Casimir bounds for a Heisenberg magnet on the infinite face-centred cubic lattice

Site i has spin sᵢ and spin vector Sᵢ (ħ = 1), for which its name also stands. Letters name the sites of a cell, subscripts give the cell's coordinates, and H is the sum of h over all translations. Enclose the ground-state energy per cell, e₀, for
  h = a₀₀₀·a₁₀₀ + a₀₀₁·a₀₁₀ + 4a₀₀₀·a₀₁₀ + 4a₀₀₀·a₀₀₁ + 4a₀₁₀·a₁₀₀ + 4a₀₀₁·a₁₀₀, with all spins 3/2

Giving each term its own lowest eigenvalue, e₀ ≥ −135/2. Larger blocks can do better, and the addition of angular momenta solves some of them. Translates of a term count as the same term.

If the spins of two groups of sites add up to p ≥ q, the scalar product of their spin vectors is at least −q(p + 1). Allowing stars (a site with up to four of its neighbours, or all twelve), write h as the sum of the left sides in
  (3/5)a₁₁₁·(a₁₁₀ + a₂₁₀ + a₂₀₁ + a₀₂₁) ≥ −(3/5)·(3/2)·7 = −63/10
  (3/5)a₁₀₁·(a₁₀₀ + a₂₀₀ + a₀₀₂ + a₁₀₂) ≥ −63/10
  (3/5)a₀₁₁·(a₀₁₀ + a₀₀₁ + a₁₀₁ + a₀₁₂) ≥ −63/10
  (6/5)a₀₁₁·(a₁₁₀ + a₀₀₁ + a₁₀₁ + a₀₂₁) ≥ −(6/5)·(3/2)·7 = −63/5
  (1/2)a₁₁₁·(a₁₁₀ + a₂₁₀ + a₁₂₀ + a₁₀₁ + a₂₀₁ + a₀₁₁ + a₂₁₁ + a₀₂₁ + a₁₂₁ + a₁₀₂ + a₀₁₂ + a₁₁₂) ≥ −(1/2)·(3/2)·19 = −57/4
The shared terms add up: 3/5 + (3/5)·2 + (3/5)·2 + (1/2)·2 = 4 for a₀₀₀·a₀₀₁; 3/5 + (3/5)·2 + 6/5 + (1/2)·2 = 4 for a₀₀₁·a₁₀₀; (3/5)·2 + 3/5 + 6/5 + (1/2)·2 = 4 for a₀₁₀·a₁₀₀; 3/5 + (6/5)·2 + (1/2)·2 = 4 for a₀₀₀·a₀₁₀; (1/2)·2 = 1 for a₀₀₁·a₀₁₀, a₀₀₀·a₁₀₀. So e₀ ≥ −183/4 = −45.75.

Over all pairs of a group with total spin S, Σ Sᵢ·Sⱼ = [S(S+1) − Σ sᵢ(sᵢ+1)]/2. Allowing fully connected groups, write h as the sum of the left sides in
  (3/2)a₁₁₁·(a₁₁₀ + a₂₁₀ + a₁₀₁ + a₀₁₂) ≥ −(3/2)·(3/2)·7 = −63/4
  (3/4)a₁₁₁·(a₁₁₀ + a₂₀₁ + a₀₂₁ + a₁₁₂) ≥ −(3/4)·(3/2)·7 = −63/8
  (3/4)a₁₁₀·(a₁₀₀ + a₂₀₀ + a₀₂₀ + a₁₂₀) ≥ −63/8
  a₀₀₀·a₁₀₀ + a₀₀₀·a₀₁₀ + a₀₀₀·a₀₀₁ + a₁₀₀·a₀₁₀ + a₁₀₀·a₀₀₁ + a₀₁₀·a₀₀₁ ≥ (0 − 4·(15/4))/2 = −15/2
Here 3/2 + (3/4)·2 + 1 = 4 for a₀₀₀·a₀₀₁, a₀₀₀·a₀₁₀; (3/2)·2 + 1 = 4 for a₀₀₁·a₁₀₀; (3/4)·2 + (3/4)·2 + 1 = 4 for a₀₁₀·a₁₀₀. So e₀ ≥ −39. Allowing bipartite blocks (two groups with every bond between them) gains nothing.

For an upper bound, take the state, repeated under the translations (x, y, z) with y + z even, with
  a₀₁₀ᶻ = 3/2, a₀₁₁ᶻ = −3/2
A bond between separate factors of the state gives ⟨Sᵢᶻ⟩⟨Sⱼᶻ⟩. Two cells give e₀ ≤ [(−3/2)·(−3/2) + (−3/2)·(−3/2) + 4·(−3/2)·(3/2) + 4·(−3/2)·(3/2) + 4·(−3/2)·(3/2) + 4·(−3/2)·(3/2) + (3/2)·(3/2) + (3/2)·(3/2) + 4·(3/2)·(−3/2) + 4·(3/2)·(−3/2) + 4·(3/2)·(−3/2) + 4·(3/2)·(−3/2)]/2 = −63/2 = −31.5.

Hence −39 ≤ e₀ ≤ −31.5, a gap of 24% of the trial energy's depth below the spectrum's mean (at 0).